Bose–Hubbard model on the zigzag chain at filling 1

Each site of the infinite zigzag chain (short bonds join i to i + 1, and long bonds i to i + 2) holds any number of bosons, n = b†b. A site has 2 short bonds and 2 long bonds.
H = −Σ_short K_ij − 0.1 Σ_long K_ij + Σ u_i, with K_ij = b_i†b_j + h.c. and u = 2n(n − 1).
Bound e, the lowest energy per site at mean density ⟨n⟩ = 1.

Bounds and percentage ranges are rounded outwards (lower ends down, upper ends up), and the tail's coefficients down. Gaps and other percentages come from the printed numbers.

Anderson's bound writes H as a sum of overlapping cluster Hamiltonians h, each at least its lowest level. Single bonds need no chemical potential here. Each h conserves N = Σ n, so small N can be diagonalized (levels at or near the minimum are rounded down, to certified floors). For the tail of large N, h is bounded by a sum of one-site floors, since ±K_ij ≤ n_i + n_j.
A short bond has h = −K₁₂ + (5/11)(u₁ + u₂). On |1, 1⟩, |2, 0⟩ (symmetrized) it is [0, −2; −2, 20/11]. For N = 0…2 the lowest levels are 0, −1, −1.2879. For whole n the floor is (10/11)n² − (21/11)n ≥ 0.82n − 501/275 on each end, so h ≥ 0.82N − 3.6437, which is at least −1.1837 from N = 3 on.
A long bond has 0.1 times the h of a short bond.
So e ≥ −1.2879 − 0.1288 ≥ −1.417.

For the star of bonds around a site, let h be 0.61u − 0.48n at the centre, plus the mean of 0.37u − 0.06n − K over its 2 short neighbours, plus the mean of 0.02u + 0.02n − 0.1K over its 2 long neighbours. For N = 0…8 the lowest levels are 0, −1, −1.455, −1.635, −1.66, −1.6658, −1.65, −1.614, −1.558, and none is below −1.484 from there to N = 16. For whole n the floor is 1.22n² − 2.8n ≥ 0.2n − 1.78 on the centre, 0.37n² − 0.9n ≥ 0.2n − 0.73 on each of 2 tips and 0.02n² − 0.06n ≥ 0.2n − 0.84 on each of 2 tips, so h ≥ 0.2N − 4.92, which is at least −1.52 from N = 17 on. The stars add up to H with u replaced by u − 0.52n, so e ≥ 0.52 − 1.6658 ≥ −1.146.

Trial states bound e from above. The best Gutzwiller product of one-site states that was found has probabilities P(0), P(1), … ≈ 0.208, 0.598, 0.181, 0.013, <0.001, … with |⟨b⟩| = 0.91. From its unrounded amplitudes, on-site energy 0.8891 and hopping −1.8068 give e ≤ −0.917. Products of clusters of 2 sites, holding 1/2 of the short bonds, give −0.959. Matrix-product states of bond dimension 2, 4, 8 and 12 give −1.030, −1.053, −1.056 and −1.056.

In the table, a cluster's bonds first have equal weights within a class, each with its share of its ends. Then each u, n and bond gets its own weight. The chemical potential is optimized for every entry. Sectors up to the listed N (lower for a row's smaller clusters) are certified one by one, on symmetric states, which hold the lowest level by Perron–Frobenius. A double star is a bond and every bond that touches it. A star's rim is the bonds among its tips. 'With all neighbours' adds every adjacent site, and all bonds among them. An asterisk means that the tail's floor is reached, so a higher N could do better. Gaps from the reweighted bounds to −1.056 are relative to T = 1.84, the size of the hopping energy in the matrix-product state.
clusters | sites | N ≤ | states in the largest sector | e ≥ (equal) | e ≥ (reweighted) | gap | seconds
bonds | 2, 2 | 24 | 13 | −1.417 | −1.417 | 20% | 0.1
triangles | 3 | 6 | 16 | −1.238 | −1.232 | 9.6% | 0.07
two triangles on one bond | 4 | 8 | 85 | −1.171 | −1.156 | 5.4% | 0.1
stars | 5 | 19 | 2640 | −1.158 | −1.146 | 4.9% | 2
stars with their rims | 5 | 11 | 693 | −1.140 | −1.121 | 3.5% | 0.6
6 consecutive sites | 6 | 13 | 4284 | −1.122 | −1.101 | 2.4% | 1
double stars | 6, 7 | 19 | 88660 | −1.118 | −1.092 | 2.0% | 68
triangles with all neighbours | 7 | 19 | 88660 | −1.110 | −1.090 | 1.8% | 52
bonds with all neighbours | 6, 7 | 19 | 88660 | −1.115 | −1.090 | 1.8% | 55
8 consecutive sites | 8 | 17 | 173052 | −1.102 | −1.082* | 1.4% | 99

For the 8 consecutive sites, leaving the weights of n, of u or of the bonds unoptimized gives −1.088, −1.100 or −1.100. With all weights free, also making equivalent sites agree on every P(n) up to n = 4 is inconclusive, as that search ended with a weaker bound. Thus −1.082 ≤ e ≤ −1.056, and the Gutzwiller bound is too high by 7.5% to 9.0% of T.

With the hopping scaled by s, using reweighted 6 consecutive sites:
s | e ≥ | Gutzwiller e ≤ | its largest |⟨b⟩|
1/4 | −0.068 | 0.000 | 0
1/2 | −0.290 (limited by the tail) | −0.131 | 0.72
3/4 | −0.657 | −0.487 | 0.86
5/4 | −1.580 | −1.383 | 0.93
3/2 | −2.078 | −1.869 | 0.95
2 | −3.104 | −2.878 | 0.97
As e is concave in s, the true hopping energy at s = 1 is at least (−2.078 + 1.056)/0.5 = −2.044 and at most (−1.056 + 0.657)/0.25 = −1.596.